Weighted clusters for the SU(3) Heisenberg model on the orthorhombic lattice, J = (1, 0.3, 0.5)

SU(3) spins, each with three colours, sit on the infinite orthorhombic lattice (a simple cubic lattice with one coupling for each axis). Its 3D cell has one site (A), and A(1,0,0) is A shifted by (1,0,0) cells. Each cell's three bonds form three symmetry classes:
class 1, J₁ = 1: A–A(1,0,0) (making chains)
class 2, J₂ = 0.3: A–A(0,1,0) (making chains)
class 3, J₃ = 0.5: A–A(0,0,1) (making chains)
H = Σ J Pᵢⱼ counts each bond once. Pᵢⱼ swaps two sites' colours. Bound the ground-state energy per site, e.

Bounds are rounded outwards (lower ones down, upper ones up). Gaps and percentages come from the printed numbers.

Let p₁, p₂, p₃ be the means of ⟨P⟩ over each class. Then e = p₁ + 0.3 p₂ + 0.5 p₃. The contents of Young diagrams with at most three rows show 2p₁ + p₃ ≥ −2 on a three-arm star (A, A(1,0,0), A(−1,0,0), A(0,0,1)), 2p₁ + 2p₂ ≥ −2 on a four-arm star (A, A(1,0,0), A(−1,0,0), A(0,1,0), A(0,−1,0)) and 2p₁ + 2p₃ ≥ −2 on a four-arm star (A, A(1,0,0), A(−1,0,0), A(0,0,1), A(0,0,−1)). Multiplying by 0.2, 0.15 and 0.15 and summing gives e ≥ −1.0000.

Any state bounds e from above. These repeat a unit along the given cell vectors, perhaps with commuting or disjoint gates on top, so that interval arithmetic can evaluate them on the infinite lattice.
optimized unit | repeated by | e ≤
two unentangled spins | (1,1,0) (1,0,1) (0,1,1) | 10⁻⁶
one 6-site cluster | (1,2,−1) (1,0,1) (1,−1,−1) | −0.3915
one 6-site cluster joined by one 3-site gate | (1,2,−1) (1,0,1) (1,−1,−1) | −0.4493

For Anderson's cluster bound, spread one cell's total couplings, 1 for p₁, 0.3 for p₂ and 0.5 for p₃, over the matching terms in a cluster, to make an operator W. Averaged over its symmetry copies, ⟨W⟩ = e in the ground state, so e ≥ λ for its lowest eigenvalue λ. The weights can be tuned, and other terms added with weights that cancel over equivalent places, since neither changes that average. These are four of 27 clusters tried with tuned weights, each the best trade-off of bound and simplicity in its size range, except II, picked as a weaker contrast:
I, A with its six neighbours: A, A(0,0,1), A(0,0,−1), A(0,1,0), A(0,−1,0), A(1,0,0), A(−1,0,0)
II, a hexagon with two of its 20 neighbours: A, A(1,0,0), A(1,1,0), A(1,1,1), A(0,1,1), A(0,0,1), A(0,1,0), A(1,0,1)
III, A with its six neighbours and two further sites: A, A(0,0,1), A(0,0,−1), A(0,1,0), A(0,−1,0), A(1,0,0), A(−1,0,0), A(2,0,0), A(−2,0,0)
IV, A with its six neighbours and four further sites: A, A(−1,0,0), A(0,0,1), A(0,0,−1), A(1,0,0), A(0,1,0), A(0,−1,0), A(−1,0,1), A(−1,0,−1), A(−1,1,0), A(−1,−1,0)

The table has certified lower bounds on e, with the number of free weights in brackets. The gap is from a row's best bound to the best trial state's energy, relative to 1.0493, that state's depth below the infinite-temperature energy 0.6.
cluster | sites | bonds by class | equal weights | tuned weights | added pair terms | added three-site terms | gap | seconds
I | 7 | 2+2+2 | −0.8838 | none free | none free | none free | 41% | 0.1
II | 8 | 4+4+4 | −0.9464 | none free | none free | none free | 47% | 0.1
III | 9 | 4+2+2 | −0.9351 | −0.7753 (1) | −0.7717 (2) | −0.7613 (4) | 30% | 0.8
IV | 11 | 6+4+4 | −0.9184 | −0.8215 (5) | −0.8210 (13) | not run | 35% | 13
On III, tuned weights close 33% of the gap from −0.9351, added pair terms 0.74% and added three-site terms 2.1%. The 7 sites of I beat the 8 of II by 0.0626.

Number the sites of III from 1 to 9. Each row's terms share its weight evenly.
for | terms | equal weight | mean in a ground state of that W | tuned weight
p₁ | 1–6, 1–7 | 0.5 | −0.179 | 0.82
p₁ | 6–8, 7–9 | 0.5 | −0.960 | 0.18
p₂ | 1–4, 1–5 | 0.3 | −0.082 | 0.3
p₃ | 1–2, 1–3 | 0.5 | −0.681 | 0.5
Equal weights let p₁ be −0.960 on 6–8 but −0.179 on the equivalent 1–6. Tuning gives these two terms the weights 0.090 and 0.41, and both means become −0.647 in a mixture of the tuned W's lowest states. For the Young diagrams [6,2,1], [5,3,1], [5,2,2], [4,4,1], [4,3,2], W's lowest levels are −0.7753, −0.7539, −0.7466, −0.7434, −0.7290, and no other sector goes below the least of them. With these rounded weights, interval Cholesky factorization proves W ≥ −0.7753, so e ≥ −0.7753.

That optimum still tells apart operators that the lattice makes equivalent. Added terms equalize the set below.
added terms | mean beforehand | weight
P on 1–8, 1–9 | 0.180 | 0.04
P on 6–7 | 0.014 | −0.04
The four earlier weights are now 0.88, 0.12, 0.3, 0.5. With this rounding, W ≥ −0.7718, so e ≥ −0.7718, a gain of 0.0035. The table's −0.7717 comes from a separate certificate, with the weights tuned to seven decimals.

The best lower bound is the table's entry for III with added three-site terms, whose certificate isn't printed. So −0.7613 ≤ e ≤ −0.4493, which is 0.4493 to 0.7613 below the unentangled state's 0. Diagonalizing 9 sites with periods (2,1,1) (1,−1,−1) (0,2,−1) gives an uncertified −0.7933, which the lower bound rules out for the infinite lattice.
uncertified mean | optimum of cluster III | best trial state | difference × coefficient in e
p₁ | −0.6219 | −0.6259 | −0.0040
p₂ | −0.0234 | 0.2426 | 0.0798
p₃ | −0.2648 | 0.2076 | 0.2362
The last column adds up to 0.3120, which is cluster III's gap.

Retuning cluster III, without added terms, at other values of J₂ gives these bounds, beside its uncertified means:
J₂ | e ≥ | p₁ | p₂ | p₃
−0.3 | −1.0139 | −0.63 | 0.82 | −0.28
−0.1 | −0.8641 | −0.65 | 0.68 | −0.28
0.1 | −0.7839 | −0.65 | 0.12 | −0.28
0.5 | −0.7958 | −0.63 | −0.17 | −0.17
0.7 | −0.8403 | −0.60 | −0.27 | −0.09
1.1 | −1.0276 | −0.20 | −0.75 | 0.001
Used as a trial state at another J₂, the original ground state has energy e + (p₂)(J₂ − 0.3), which can't be below that row's bound. Since e ≤ −0.4493, J₂ = 1.1 gives p₂ ≥ (−1.0276 + 0.4493)/0.8 ≥ −0.723 and J₂ = −0.3 gives p₂ ≤ (−1.0139 + 0.4493)/(−0.6) ≤ 0.941.